Ground-state conditions that use the Hamiltonian: 8 electrons in 6 orbitals of the molecule C=C1OB1F with its O–B bond stretched to 1.70 Å

The molecule C₂H₂BFO (SMILES C=C1OB1F, with its heavy atoms numbered from the left), with its O–B bond stretched from 1.35 to 1.70 Å. It lies in the xy plane. Bond lengths in Å: C2–O 1.37. We keep 8 electrons in 6 atom-centred combinations of RHF/6-31G orbitals, and freeze the other 28. They are 1 = sp(C2→O), 2 = sp(O→C2), 3 = sp(O), 4 = p(O), 5 = sp(B), 6 = pz(O).

H = Σ h_pq E_pq + ½ Σ (pq|rs)(E_pq E_rs − δ_qr E_ps), where E_pq = a_p†a_q + b_p†b_q, and a and b annihilate up and down electrons. Our bounds are for this finite model, defined by these rounded integrals, with h_pq = h_qp, (pq|rs) = (qp|rs) = (rs|pq) and all others zero. Repulsion integrals under 8 were replaced by their mean field. All energies are in millihartree.
h11 = −3376, h22 = −5506, h33 = −5263, h44 = −5095, h55 = −2620, h66 = −4749, h12 = −516, h13 = −226, h14 = −68, h15 = −153, h23 = −360, h24 = −89, h25 = −187, h34 = −128, h35 = −197, h45 = −205
(11|11) = 809, (11|22) = 535, (11|33) = 381, (11|44) = 417, (11|55) = 327, (11|66) = 420, (22|22) = 1030, (22|33) = 711, (22|44) = 788, (22|55) = 366, (22|66) = 725, (33|33) = 859, (33|44) = 736, (33|55) = 305, (33|66) = 680, (44|44) = 838, (44|55) = 371, (44|66) = 674, (55|55) = 573, (55|66) = 334, (66|66) = 682
(12|12) = 15, (13|13) = 12, (16|16) = 9, (23|23) = 58, (24|24) = 74, (26|26) = 66, (34|34) = 113, (36|36) = 107, (45|45) = 11, (46|46) = 40
(11|12) = 32, (11|13) = −53, (11|15) = −16, (11|23) = 48, (11|25) = 13, (11|34) = −22, (22|12) = 13, (22|14) = 17, (22|23) = 86, (22|24) = 18, (22|25) = 11, (22|34) = −10, (22|35) = 17, (22|45) = −9, (33|12) = −18, (33|13) = 40, (33|14) = 21, (33|23) = −26, (33|24) = −37, (33|34) = −17, (33|35) = 33, (33|45) = −17, (44|13) = 24, (44|14) = 24, (44|23) = 29, (44|24) = 24, (44|25) = 11, (44|34) = 50, (44|35) = 18, (55|12) = 10, (55|14) = 13, (55|23) = 11, (55|24) = 35, (55|25) = 14, (55|34) = 34, (55|35) = −29, (55|45) = 20, (66|13) = 17, (66|14) = 16, (66|23) = 38, (66|25) = 9, (66|34) = 12, (66|35) = 18
(12|23) = 9, (13|23) = −13, (13|34) = 8, (14|34) = 12, (16|26) = 8, (16|36) = 12, (23|34) = −31, (24|34) = 41, (24|45) = 10, (26|36) = 46, (26|46) = 11, (34|35) = −11, (34|45) = 13, (36|46) = 18, (36|56) = 11

We want to raise a lower bound on the energy E of the lowest singlet by using that it is an eigenstate, and not just any state. The variational 2-RDM (two-electron reduced density matrix) lower bound, or bootstrap, is a semidefinite program. Its unknowns are the one- and two-body moments (expectation values), and it minimizes ⟨H⟩ under conditions that the true state meets. The moments that it finds, the minimizer, need not be those of any state. They can be taken real, and averaged over spin rotations and the changes of orbitals' signs that leave H unchanged. They obey the sum rules ⟨N⟩ = 8, ⟨E_pq N⟩ = 8⟨E_pq⟩ and ⟨S²⟩ = 0, with ⟨b_p†a_q S₊⟩ = 0 since S₊ = Σ a_p†b_p annihilates a singlet. The usual conditions are ⟨O†O⟩ ≥ 0 for every O that removes two electrons (the P condition), adds two (Q) or moves one (G), and each splits into a singlet and a triplet block by the spin of O. We first tried the removal, attachment and spin-flip conditions below on top of P, Q and G, with thresholds just under the exact ones, but together they closed under 1% of the gap. So, to give them more to do, we start with P alone. At each step we try further conditions, going on to larger ones, up to a limit, if none gains much. We shortlist them by their results, and from that list keep the cheapest that gains at least three quarters as much as the best.

For orbital 1, say, α1 = a1†a1, β1 = b1†b1, α1′ = 1 − α1, n1 = E11, m1 = 2 − n1, q1 = n1 − 1, S1 is its spin, and z1 and s1 project on zero and single occupation. A configuration lists the number of electrons in each orbital. The upper bound comes from a trial state, here the lowest singlet eigenvector, at −22952.051. Its main configurations, with their weights rounded down, are 112202 29.8%, 112112 20.3%, 022202 15.2%, 022112 13.2%, 202202 7.2%, 202112 3.5%. Numbers are computed in floating point unless they are called proved. Proved bounds are rounded outwards. Unproved energies and gains can be off by 1 in their last digit, as we round them so that they add up. Working uses the printed numbers, an expectation value given without working uses the unrounded moments, and a 0 may be a small number rounded.

If O takes the state into sectors whose energies are all at least E + Δ, then ⟨O†[H, O]⟩ ≥ Δ⟨O†O⟩. With O a combination of single annihilators (removal) or creators (attachment), this is a matrix condition on the two-body moments, as in the extended Koopmans theorem. For spin flips, O is a combination of the a_p†b_q, and we add the same inequality for O†, which cancels the three-body terms.

We need proved thresholds Δ. The trial state proves E ≤ −22952.050, and P, Q and G prove these bounds on the neighbouring sectors, all rounded outwards.
Removing an electron gives a doublet, at least −22504.957. So removal energies are at least −22504.957 − (−22952.050) ≥ 447.
Adding an electron gives a doublet, at least −22635.261. So attachment energies are at least −22635.261 − (−22952.050) ≥ 316.
Flipping a spin gives a triplet, at least −22643.160. So spin-flip energies are at least −22643.160 − (−22952.050) ≥ 308.

Step 1. P alone gives −27365.881, which leaves a gap of 4413.830. We show a few of the moments, rounded, in units of 10⁻³. We mostly pick ones that differ a lot from the trial state's, or that a test below depends on.
moment | meaning | trial state | minimizer
m6 | holes in pz(O) | 1 | 1786
z6 | pz(O) empty | 0 | 1054
q1m3 | excess electrons in sp(C2→O) times holes in sp(O) | 1 | −4347
q2m3 | excess electrons in sp(O→C2) times holes in sp(O) | 1 | −6044
S2·S3 | spin correlation of sp(O→C2) and sp(O) | −1 | −1212
E21 | an electron from sp(C2→O) to sp(O→C2) | 918 | 1684
E21m3 | an electron from sp(C2→O) to sp(O→C2), times holes in sp(O) | 1 | −6609
Against the trial state, the minimizer changes the terms of H that move no electrons by −1677.60. Among the others, it saves most on moving an electron from sp(C2→O) to sp(O→C2) (−1062.77), then an electron from sp(O) to p(O) (−492.45), then an electron from sp(O) to sp(O→C2) (−423.64).

The largest Δ at which each condition holds in the trial state is 507 for removal, 325 for attachment and 370 for spin flips, and in the minimizer 1176, 84 and 70. That leaves out the eigenvectors of the right-hand side's matrix with eigenvalues under 0.0001.

At each step we search separately for broken removal, attachment and spin-flip inequalities, and reserve up to two numbered tests for them in this step, and up to one in each later step, even if other kinds of test promise more. To find the other numbered tests, we scan thousands of simple inequalities at the minimizer, and pick a few that it breaks, favouring short ones with a large estimated gain.

(1) This tests the energy of adding an electron to pz(O), with O = a6†. We write out the commutator's largest terms, with the moments as plain numbers, and add the others last.
⟨O†[H, O]⟩ = ⟨−313.25 m3m6 − 682 z6 + 346 q2m6 − 359.25 m6 + 207.75 q1m6 + 167 q5m6 + 327 q4m6 + …⟩ = −313.25(−2.557) − 682(1.0536) + 346(2.0184) − 359.25(1.7857) + 207.75(1.1687) + 167(−1.3985) + 327(−0.4527) + 139.43 ≈ 139.92
⟨O†O⟩ = ⟨½ m6⟩ = 0.8929
With Δ = 316, ⟨O†[H, O]⟩ − Δ⟨O†O⟩ = 139.92 − 316(0.8929) ≈ −142.24, which is impossible. The trial state gives 0.24.

(2) This tests the energy of flipping a spin in sp(C2→O), sp(O→C2) and sp(O), with O = −a1†b2 − a2†b1 + a3†b3.
⟨[O†, [H, O]]⟩ = ⟨307 q2m3 − 307 q1m3 + 384.5 q1q2 + 495 s2 + 276.5 q2m6 + 479.5 q2 + 274 s1 + …⟩ = 307(−6.0442) − 307(−4.3466) + 384.5(−2.1364) + 495(1.5779) + 276.5(2.0184) + 479.5(1.0106) + 274(1.5052) + 747.79 ≈ 1641.34
⟨O†O + OO†⟩ = ⟨1 + m3 − 2 z3 − q1q2 + (4/3) S1·S2 − (4/3) E21m3 + (8/3) E23E31 − 2 E21²⟩ = 11.9991
With Δ = 308, ⟨[O†, [H, O]]⟩ − Δ⟨O†O + OO†⟩ = 1641.34 − 308(11.9991) ≈ −2054.38, which is impossible. The trial state gives 151.92.

(3) An odd number of electrons in sp(O→C2) and sp(O) leaves a net spin. With Y = 2 q1 + q2 + m3 and T = S2 + S3, Y + 2Tz is odd, so its square is at least 1, and averaging over rotations gives 3Y² + 4T² ≥ 3.
⟨Y²⟩ = ⟨5 + m3 − 4 s1 − s2 + 2 z3 + 4 q1q2 + 4 q1m3 + 2 q2m3⟩ = 5000 + (−1344) − 4(1505) − 1578 + 2(−2091) + 4(−2136) + 4(−4347) + 2(−6044) = −46144
⟨T²⟩ = ⟨¾ s2 + ¾ s3 + 2 S2·S3⟩ = ¾(1578) + ¾(2838) + 2(−1212) = 888
⟨3Y² + 4T² − 3⟩ = 3(−46144) + 4(888) − 3000 = −137880, which is impossible. The trial state gives 600.

Erdahl's T1 condition is ⟨O†O + OO†⟩ ≥ 0 for any sum O of products of three annihilators. The three-body terms cancel. Braces limit O to some orbitals. Doublet or quartet limits O to that spin. We can ask that a few orbitals have a positive reduced density matrix, with only the electron numbers and spins that the other orbitals can complete. Its higher moments are new unknowns, shared with any other condition on those orbitals.
A condition's cost is its number of Lagrange multipliers: one for an equation or inequality, and r(r + 1)/2 for each spin block with r rows, which makes 2034 for P, Q and G. Its least eigenvalue is that of its matrix at the current minimizer, in the moments' units, with a row for each distinct product of operators. Its gain is the rise in the bound when we add it and solve again. A density matrix has a row for each allowed state. Higher moments are chosen to make the least eigenvalue as large as possible, even where kept conditions share them.
To search for good orbitals for a type of condition, we estimate the gains of many choices, solve with up to three of the most promising, and list the best. Other candidates may just take the orbitals of a numbered test. In all we solve with 14 conditions, and list 12.
condition | cost | least eigenvalue | gain
(2) alone | 1 | – | 87.305
(3) alone | 1 | – | 611.862
(1) alone | 1 | – | 24.754
removal energies ≥ 447 | 21 | – | 0.000
attachment energies ≥ 316 | 21 | – | 86.550
quartet T1 on {1,2,3,4,6} | 55 | −976 | 1222.731
density matrix of {1,2,3} | 91 | −661 | 2334.940
triplet Q | 120 | −1000 | 2592.815
singlet Q | 231 | −2667 | 4148.448
singlet G | 666 | −10294 | 4394.755
triplet G | 666 | −5291 | 4311.827
spin-flip energies ≥ 308 | 666 | – | 402.642
We keep singlet Q, and the gap falls to 265.382.

Step 2.
moment | meaning | trial state | minimizer
s4 | p(O) singly occupied | 395 | 668
q4m6 | excess electrons in p(O) times holes in pz(O) | 1 | −2134
S3·S4 | spin correlation of sp(O) and p(O) | 0 | −339
S4·S6 | spin correlation of p(O) and pz(O) | 0 | 559
E23 | an electron from sp(O) to sp(O→C2) | −2 | 93

(4) This tests the energy of flipping a spin in p(O) and pz(O), with O = a4†b4 + a6†b6.
⟨[O†, [H, O]]⟩ = ⟨237 E54 + (904/3) S3·S4 + (856/3) S3·S6 − 34 E43q5 − 18 E46E63 − 37 E42m3 + 31 E43E32 + …⟩ = 237(0.6003) + (904/3)(−0.3389) + (856/3)(−0.2147) − 34(−1.1906) − 18(−2.1668) − 37(−0.9792) + 31(−0.9848) + (−26.78) ≈ 37.29
⟨O†O + OO†⟩ = ⟨m6 + s4 − 2 z6 + (8/3) S4·S6⟩ = 2.2318
With Δ = 308, ⟨[O†, [H, O]]⟩ − Δ⟨O†O + OO†⟩ = 37.29 − 308(2.2318) ≈ −650.1, which is impossible. The trial state gives 66.07.

(5) An orbital that is empty or doubly occupied acts as a spin ½ (Anderson's pseudospin), which adding a pair flips. W = ¼[(n4 − 1)(n6 − 1) − (E46² + E64²)] is a product of the pseudospins of p(O) and pz(O). It is ¼ or −¾ if neither is singly occupied, and otherwise 0. So W ≤ ¼(1 − s4).
⟨¼(1 − s4) − W⟩ = ⟨¼ − ¼ q4 − ¼ s4 + ¼ q4m6 + ½ E46²⟩ = 250 − ¼(317) − ¼(668) + ¼(−2134) + ½(−3) ≈ −531, which is impossible. The trial state gives 11.5.

The stability condition is ⟨[O†, [H, O]]⟩ ≥ 0 for every combination O of the E_pq, which keeps N and S and so can't lower the energy.
We solve with 12 conditions, and list 10.
condition | cost | least eigenvalue | gain
(5) alone | 1 | – | 12.130
(4) alone | 1 | – | 11.545
attachment energies ≥ 316 | 21 | – | 21.473
removal energies ≥ 447 | 21 | – | 1.984
quartet T1 on {1,2,3,4,5} | 55 | −938 | 180.265
triplet Q | 120 | −859 | 200.633
singlet G | 666 | −2474 | 259.906
spin-flip energies ≥ 308 | 666 | – | 74.449
stability condition | 666 | – | 0.000
triplet G | 666 | −825 | 202.459
We keep triplet Q, and the gap falls to 64.749.

Step 3.
moment | meaning | trial state | minimizer
q1q5 | excess electrons in sp(C2→O) times excess electrons in sp(B) | 62 | −186
q2q4 | excess electrons in sp(O→C2) times excess electrons in p(O) | 48 | −196
E23 | an electron from sp(O) to sp(O→C2) | −2 | 16
E54 | an electron from p(O) to sp(B) | 770 | 778
E54q1 | an electron from p(O) to sp(B), times excess electrons in sp(C2→O) | −177 | −309

(6) This tests the amplitude for moving an electron from p(O) to sp(B) with the T1 operators u = a1b1a4, v = a1b1a5 and w = a2b2a4, writing (u,v) for ⟨u†v + vu†⟩.
(u,u) = ⟨α1β1α4 + α1′β1′α4′⟩ = ⟨½ − ½ s1 + ½ q1q4⟩ = 500 − ½(636) + ½(123) = 243.5
(v,v) = ⟨α1β1α5 + α1′β1′α5′⟩ = ⟨½ − ½ s1 + ½ q1q5⟩ = 500 − ½(636) + ½(−186) = 89
(w,w) = ⟨α2β2α4 + α2′β2′α4′⟩ = ⟨½ − ½ s2 + ½ q2q4⟩ = 500 − ½(644) + ½(−196) = 80
(u,v) = ⟨−a5†a4 + a5†a4α1 + a5†a4β1⟩ = ⟨½ E54q1⟩ = ½(−309) = −154.5
(u,w) = ⟨a2†b2†b1a1⟩ = ⟨½ E21²⟩ = ½(280) = 140
(v,w) = 0
For O = u + v − w, (O,O) = 243.5 + 89 + 80 + 2(−154.5) − 2(140) − 2(0) = −176.5, which is impossible. The trial state gives 140. Mixing in 176.5/316.5 ≈ 56% of the trial state would repair it, so alone it can close at most that much of the gap.

Three sets in braces give the orbitals for each of O's three factors.
We solve with 10 conditions, and list 8.
condition | cost | least eigenvalue | gain
(6) alone | 1 | – | 17.607
attachment energies ≥ 316 | 21 | – | 0.000
removal energies ≥ 447 | 21 | – | 0.000
T1 on {1,2}{1,2}{4,5} | 39 | −72 | 36.211
quartet T1 on {1,2,3,4,5} | 55 | 0 | 0.000
singlet G | 666 | −197 | 61.182
spin-flip energies ≥ 308 | 666 | – | 0.324
triplet G | 666 | −12 | 2.034
The last addition has cut the gain of attachment energies ≥ 316 from 21.473 to 0.000. We keep singlet G, and the gap falls to 3.567.

Step 4. The unit is now 10⁻⁴.
moment | meaning | trial state | minimizer
z6 | pz(O) empty | 4 | 6
S1·S2 | spin correlation of sp(C2→O) and sp(O→C2) | −3818 | −3911
S1·S5 | spin correlation of sp(C2→O) and sp(B) | −3 | 109
S2·S4 | spin correlation of sp(O→C2) and p(O) | 115 | 219
E54 | an electron from p(O) to sp(B) | 7699 | 7706
Against the trial state, the minimizer changes the terms of H that move no electrons by −3.39. Among the others, it saves most on moving an electron from p(O) to sp(B) (−0.44), then an electron from sp(O) to sp(O→C2) (−0.35), then an electron from sp(O) to p(O) (−0.24).

T2 is like T1, but for products of a creator followed by two annihilators. T2′ extends T2 by letting each of its two squares add its own single annihilators, on any of the same orbitals, to O.
(7) This tests the spins and occupations of sp(O) and pz(O) with the T2′ operators u = a6E63 and v = m6a3.
(u,u) = ⟨m6 − z6 − 2 S3·S6⟩ = 9 − 6 − 2(0) = 3
(v,v) = ⟨m6 + 2 z6⟩ = 9 + 2(6) = 21
(u,v) = ⟨½ m6 + z6⟩ = ½(9) + 6 = 10.5
For O = 2u − v, (O,O) = 4(3) + 21 − 4(10.5) = −9, which is impossible. The trial state gives 0.

(8) This tests the amplitude for moving an electron from sp(C2→O) to sp(B) with the T1 operators u = a1a2b4, v = a1a2b2, w = a2a4b5 and x = a2b2a4.
(u,u) = ⟨α1α2β4 + α1′α2′β4′⟩ = ⟨¼ + ¼ q1q2 + ¼ q1q4 + ¼ q2q4 + ⅓ S1·S2 − ⅓ S1·S4 − ⅓ S2·S4⟩ = 127
(v,v) = ⟨α1α2β2 + α1′α2′β2′⟩ = ⟨½ − ½ s2 + ½ q1q2⟩ = 202
(w,w) = ⟨α2α4β5 + α2′α4′β5′⟩ = ⟨¼ + ¼ q2q4 + ¼ q2q5 + ¼ q4q5 + ⅓ S2·S4 − ⅓ S2·S5 − ⅓ S4·S5⟩ = 2288
(x,x) = ⟨α2β2α4 + α2′β2′α4′⟩ = ⟨½ − ½ s2 + ½ q2q4⟩ = 2423
(u,v) = ⟨−b4†b2 + b4†b2α1 + b4†b2α2⟩ = ⟨⅓ E42 − ½ E42m2 + ⅓ E42q1 + ⅙ E12E41⟩ = −64
(u,w) = ⟨−a4†b5†b4a1⟩ = ⟨−⅙ E51 − ⅙ E51q4 − ⅓ E41E54⟩ = 469
(u,x) = ⟨a4†b2†b4a1⟩ = ⟨⅙ E21 + ⅙ E21q4 + ⅓ E41E24⟩ = 46
(v,w) = ⟨−a4†b5†b2a1⟩ = ⟨−⅓ E41E52 − ⅙ E51E42⟩ = 161
(v,x) = ⟨−a4†a1 + a4†a1α2 + a4†a1β2⟩ = ⟨½ E41q2⟩ = −169
(w,x) = ⟨b5†b2 − b5†b2α2 − b5†b2α4⟩ = ⟨−⅓ E52 + ½ E52m2 − ⅓ E52q4 − ⅙ E42E54⟩ = −563
For O = 20u + 9v − 5w − x, (O,O) = 400(127) + 81(202) + 25(2288) + 2423 + 360(−64) − 200(469) − 40(46) − 90(161) − 18(−169) + 10(−563) = −8973, which is impossible. The trial state gives 8124. So alone it can close at most 8973/17097 ≈ 52% of the gap.

We solve with 11 conditions, and list 9.
condition | cost | least eigenvalue | gain
(8) alone | 1 | – | 0.427
(7) with any coefficients | 3 | −2.1 | 0.022
attachment energies ≥ 316 | 21 | – | 0.000
removal energies ≥ 447 | 21 | – | 0.000
T1 on {2}{2,4}{1,2,5} | 31 | −39 | 0.980
quartet T1 on {1,2,3,4,5} | 55 | 0.39 | 0.000
T2′ on {3,6} | 81 | −1.7 | 0.024
triplet G | 666 | −58 | 2.206
spin-flip energies ≥ 308 | 666 | – | 0.000
We keep triplet G, and the gap falls to 1.361.

Step 5.
moment | meaning | trial state | minimizer
S1·S4 | spin correlation of sp(C2→O) and p(O) | −313 | −340
S1·S5 | spin correlation of sp(C2→O) and sp(B) | −3 | 22
S2·S4 | spin correlation of sp(O→C2) and p(O) | 115 | 145
E23 | an electron from sp(O) to sp(O→C2) | −18 | −9
E23² | a pair from sp(O) to sp(O→C2) | −125 | −153

We solve with 22 conditions, and list 11.
condition | cost | least eigenvalue | gain
attachment energies ≥ 316 | 21 | – | 0.000
removal energies ≥ 447 | 21 | – | 0.000
quartet T1 on {1,2,3,4,5} | 55 | 0.38 | 0.000
density matrix of {2,4,5} | 91 | −1.0 | 0.337
quartet T1 | 210 | 0.38 | 0.000
T1 on {1,2,4,5} | 220 | −7.8 | 0.195
T2 on {1,2}†{4,5}{1,2,5} | 308 | −6.2 | 0.102
spin-flip energies ≥ 308 | 666 | – | 0.000
T1 on {1,3,4}{1,2,4,5}{2,3,4,5} | 796 | −11 | 0.567
T1 on {1,2,3,4,5} | 875 | −12 | 0.634
T2 on {1,2,4}†{1,4,5}{2,4,5} | 1074 | −11 | 0.462
We keep T1 on {1,3,4}{1,2,4,5}{2,3,4,5}, and the gap falls to 0.794.

How much does the threshold matter? The least spin-flip energy, from the sectors' lowest eigenvalues, is 365.4. We impose the spin-flip condition with several thresholds, valid or not.
Δ | bound at the start | with our other additions
208 | −27196.701 | −22952.844
308 | −26963.239 | −22952.843
374 | −26792.879 | −22952.803
419 | −26670.822 | over 100 above the trial state
469 | −26544.564 | over 100 above the trial state
From Δ = 419 on, a result lies above the trial state's −22952.051. So a threshold that is only guessed can give a false bound.

Our five additions cost 2479. Leaving out each addition in turn would lose 3.477, 0.340, 9.755, 0.476 and 0.567. For comparison, P, Q and G leave 1.361 alone, or 0.036 with all of T2′.

For the conditions that we kept, the Lagrange multipliers write H as a constant plus terms with nonnegative expectation values (a sum-of-squares certificate, too long to print). Rounding them and the trial state, checking in exact arithmetic and rounding the result outwards proves −22952.845 ≤ E ≤ −22952.050.
Evaluating the certificate in the trial state shows where the remaining gap is, rounded so as to add up: 0.029 in P, 0.069 in singlet Q, 0.052 in triplet Q, 0.368 in singlet G, 0.102 in triplet G and 0.174 in T1 on {1,3,4}{1,2,4,5}{2,3,4,5}.